Two electrons on a ring with a barrier

Two electrons (ħ = m = 1) move in the continuum on a ring of circumference 10, with −5 ≤ x ≤ 5, in the potential v(x) = χ[−0.5, 0.5], where χ is 1 on its interval and 0 elsewhere. They have the softened Coulomb repulsion w(r) = 0.5/√(r² + 1) along the chord r = (10/π)|sin(πΔx/10)|. E is the lowest singlet without flux. What does a flux Φ of half a quantum do?

Bounds, including those on w and one-electron levels, are rounded outwards (lower ones down, upper ones up). Tabulated gaps come from the printed numbers.

The lowest one-electron levels are:
Φ | orbital | free wavenumber | energy to first order in v | certified at least
0 | 1 | 0 | 0 + 0.100 | 0.038
0 | 2, 3 | ±(1/5)π | 0.197 + 0.100 ± 0.094 | 0.202, 0.348
0 | 4, 5 | ±(2/5)π | 0.790 + 0.100 ± 0.076 | 0.810, 0.979
½ | 1, 2 | ±(1/10)π | 0.049 + 0.100 ± 0.098 | 0.050, 0.154
Dropping w gives E ≥ 2 × 0.038 = 0.076, and w ≥ w(10/π) ≥ 0.149 raises that to 0.225.

A preliminary trial state gives E ≤ 0.33. Bazley's inequality w ≥ P[P(w + c)⁻¹P]⁻¹P − c holds for any projection P and shift c > 0. If P keeps the orbital products with energy under the cutoff 0.33 + c, all others stay at or above 0.33, and a finite matrix gives the bound. For the orbitals (1,1) alone, ⟨w⟩ ≈ 0.274 would become 1/3.462 − 0.05 ≈ 0.239 at c = 0.05. The cutoff 0.38 keeps (1,1) and (1,2), where 1/(w + 0.05) ≈ [[3.462, 0], [0, 2.941]]. From unrounded entries and orbital energies, H becomes [[0.3159, 0], [0, 0.5315]], which gives 0.315. The final trial state's main configurations in the first eight orbitals have these uncertified weights.
orbitals | energy | in that matrix's lowest state | in the final trial state
(1,1) | 2 × 0.038 = 0.076 | 1.0000 | 0.9319
(2,2) | 2 × 0.202 = 0.404 | left out | 0.0424
(1,3) | 0.038 + 0.348 = 0.386 | left out | 0.0199
(3,3) | 2 × 0.348 = 0.696 | left out | 0.0052
(2,4) | 0.202 + 0.810 = 1.012 | left out | 0.0004
all others | – | under 0.0005 | 0.0002

Rayleigh–Ritz gives upper bounds, and gaps are relative to w's effect, 0.248.
c | cutoff | states | lower | upper | gap | time
0.05 | 0.38 | 2 | 0.315 | 0.351 | 15% | 30 ms
0.7 | 1.03 | 9 | 0.32338 | 0.32416 | 0.31% | 30 ms
3 | 3.33 | 26 | 0.323739 | 0.323787 | 0.019% | 30 ms
10 | 10.33 | 86 | 0.3237498 | 0.3237549 | 0.0021% | 30 ms
At the fixed cutoff 3.33, c = 0.15 gives 0.323483, c = 1.5 gives 0.323705, c = 3 gives 0.323739 and c = 3.3 gives only the omitted states' 3.33 − 3.3 = 0.03. Altogether 0.3237498 ≤ E ≤ 0.3237549. Even without w, the enclosures of the orbital energies would leave a gap of 3.2×10⁻⁶.

The same method encloses the other states.
state | bound without w | main orbitals and weight | lower | upper | minus E
lowest triplet at Φ = 0 | 0.240 | (1,2), over 99% | 0.420161 | 0.420180 | [0.0964061, 0.0964302]
lowest singlet at Φ = ½ | 0.100 | (1,1), 89% | 0.3583716 | 0.3583739 | [0.0346167, 0.0346241]
lowest triplet at Φ = ½ | 0.204 | (1,2), over 99% | 0.384522 | 0.384542 | [0.0607671, 0.0607922]
The flux raises the ground state by between 0.0346167 and 0.0346241. The ground state is a singlet at both fluxes.

Other repulsions give:
w | ground state at Φ = 0 | at Φ = ½ | shift
0.05/√(r² + 1) | singlet [0.10411, 0.10412] | singlet [0.12993, 0.12994] | [0.02581, 0.02583]
0.125/√(r² + 1) | singlet [0.14367, 0.14369] | singlet [0.17145, 0.17146] | [0.02776, 0.02779]
0.25/√(r² + 1) | singlet [0.20685, 0.20686] | singlet [0.23752, 0.23753] | [0.03066, 0.03068]
0.75/√(r² + 1) | singlet [0.43051, 0.43053] | singlet [0.46675, 0.46676] | [0.03622, 0.03625]